Moment hierarchy for a compass–Heisenberg-type model on the triangle-decorated NbO net, K = (−1, −1), J = 1

Spins 1/2 with Pauli matrices σ = (X, Y, Z) sit on the infinite NbO net with an extra site joined to both ends of every bond. Its 3D cell has nine sites (A1 to A3, B1 to B6), and A2(1,1,0) is A2 shifted by (1,1,0) cells. Each cell's 18 bonds form two symmetry classes:
class 1, K₁ = −1: x-bonds A1–A2, A1–A2(1,1,0), A1–A3(1,0,0), A1–A3(0,0,−1), A2–A3, A2–A3(0,−1,−1) (original bonds, making a connected net)
class 2, K₂ = −1: y-bonds A1–B3, A1–B6, A2–B4, A2–B5(0,−1,−1), A3–B1(0,0,1), A3–B2(−1,0,0); z-bonds A1–B1, A1–B2, A2–B3, A2–B6(−1,−1,0), A3–B4, A3–B5 (making a connected net)
H = Σ K σᵞᵢσᵞⱼ + J Σ σᵢ·σⱼ counts each bond once, with J = 1. Here γ is the bond's own axis. Bound the ground-state energy per site, e.

Bounds and proved ranges are rounded outwards (lower ends down, upper ends up), and a tiny safety margin can shift even round values. Gaps and percentages come from the printed numbers.

Let k₁, k₂ be the means of ⟨σᵞσᵞ⟩ over each class and c₁, c₂ those of ⟨σ·σ⟩ over each class. Then e = −(2/3)k₁ − (4/3)k₂ + (2/3)c₁ + (4/3)c₂. A symmetry that permutes the bonds' axes permutes X, Y and Z with them, by a rotation that includes time reversal if the permutation is odd. One bond is diagonal in Bell states, with levels −2, 2, 0, 0. Term by term, e ≥ −2 × 2 = −4.0000.

Any state bounds e from above. These repeat a unit along the given cell vectors, perhaps with commuting or disjoint gates on top, so that interval arithmetic can evaluate them on the infinite lattice.
optimized unit | repeated by | e ≤
18 unentangled spins | (1,1,0) (1,0,1) (0,1,1) | −1.3888
18 spins with 36 commuting gates exp(−iθSᶻSᶻ), one a bond, in local axes | (1,1,0) (1,0,1) (0,1,1) | −1.4733
one 16-site and two 1-site clusters | (1,1,0) (1,0,1) (0,1,1) | −1.4526
one 16-site and two 1-site clusters joined by three 4-site gates | (1,1,0) (1,0,1) (0,1,1) | −1.4758

The matrix ⟨P†Q⟩ over any list of operators is positive semidefinite in every state. A ground state averaged over symmetries keeps its energy, so entries can be equated under translations and 48 point operations, and many vanish or coincide by spin symmetries and time reversal. Optimizing over the remaining entries, or moments, is a semidefinite program, whose dual certificate is verified in interval arithmetic. Lists are centred on A1 and B1, with 1 included, and reach is the sum of an operator's sites' distances from the centre, in bonds. For example, with A1, A2, B3, B1 as sites 0 to 3, the matrix's real part includes
P \ Q | X₀ | X₁ | X₂ | iZ₀Y₂ | iZ₀Y₃
X₀ | 1 | k₁ | ⟨X₀X₂⟩ | k₂ | ⟨Y₀Y₃⟩
X₁ | k₁ | 1 | ⟨X₀X₂⟩ | 0 | 0
X₂ | ⟨X₀X₂⟩ | ⟨X₀X₂⟩ | 1 | −⟨Y₀Y₃⟩ | 0
iZ₀Y₂ | k₂ | 0 | −⟨Y₀Y₃⟩ | 1 | ⟨Y₂Y₃⟩
iZ₀Y₃ | ⟨Y₀Y₃⟩ | 0 | 0 | ⟨Y₂Y₃⟩ | 1

rung | operators added (how many at each centre) | moments | e ≥ | relative gap to −1.4758 | uncertified k₁, k₂, c₁, c₂ | seconds
1 | X, Y, Z to reach 1 (27+9); H's own bond strings to reach 1 (24+6) | 21 | −1.6662 | 13% | 0.23, −0.09, −0.39, −1.02 | <0.1
2 | X, Y, Z to reach 4 (669+417); H's own bond strings to reach 4 (144+63) | 1296 | −1.6331 | 11% | 0.10, −0.05, −0.59, −0.93 | 3
3 | other Pauli strings on bonds to reach 2 (72+18) | 1360 | −1.5847 | 7.4% | 0.33, −0.05, −0.18, −0.98 | 5
4 | other Pauli strings on bonds to reach 5 (720+342) | 3605 | −1.5827 | 7.2% | 0.34, −0.06, −0.17, −0.99 | 35

Starting from rung 3's −1.5847, each group of operators is either dropped or extended by one shell, and the extensions' gains were used to choose rung 4:
operators | e ≥ if dropped | next reach (how many) | moments | e ≥ if extended
X, Y, Z | −1.6330 | not run | – | –
H's own bond strings | −1.5852 | 5 (360+171) | 2459 | −1.5847
other Pauli strings on bonds | −1.6331 | 3 (216+90) | 1819 | −1.5834
Of the extensions that were run, that of other Pauli strings on bonds gains most, 0.0013 or 1.2% of that rung's gap.

Rung 4 raises the −4.0000 found by hand to −1.5827, with a separate certificate that isn't printed. So −1.5827 ≤ e ≤ −1.4758, which is 0.0870 to 0.1939 below the unentangled state's −1.3888. Minimizing and maximizing a mean under rung 3 and e ≤ −1.4758 bounds it too.
symmetry-averaged mean | rung 4, uncertified | best trial state | proved range
k₁ | 0.335 | 0.532 | −0.169 to 0.924
k₂ | −0.056 | −0.032 | −0.348 to 0.368
c₁ | −0.173 | 0.187 | not run
c₂ | −0.989 | −0.966 | −1.450 to −0.225

At other values of J, rung 3 and a state with commuting gates, its repeating unit and angles chosen afresh for each row, give these bounds, beside the rung's uncertified means:
J | e ≥ | e ≤ | relative gap | k₁ | k₂ | c₁ | c₂
0.25 | −0.9279 | −0.8869 | 4.6% | 0.47 | 0.47 | −0.01 | 0.03
0.5 | −1.0001 | −0.9999 | 0.020% | 0.14 | 0.43 | −0.72 | −0.14
0.75 | −1.2503 | −1.2072 | 3.6% | 0.41 | 0.04 | −0.12 | −0.87
1.25 | −1.9607 | −1.7746 | 10% | 0.27 | −0.14 | −0.19 | −1.09
1.5 | −2.3710 | −2.0984 | 13% | 0.20 | −0.22 | −0.20 | −1.17
2 | −3.2395 | −2.7853 | 16% | 0.12 | −0.29 | −0.22 | −1.22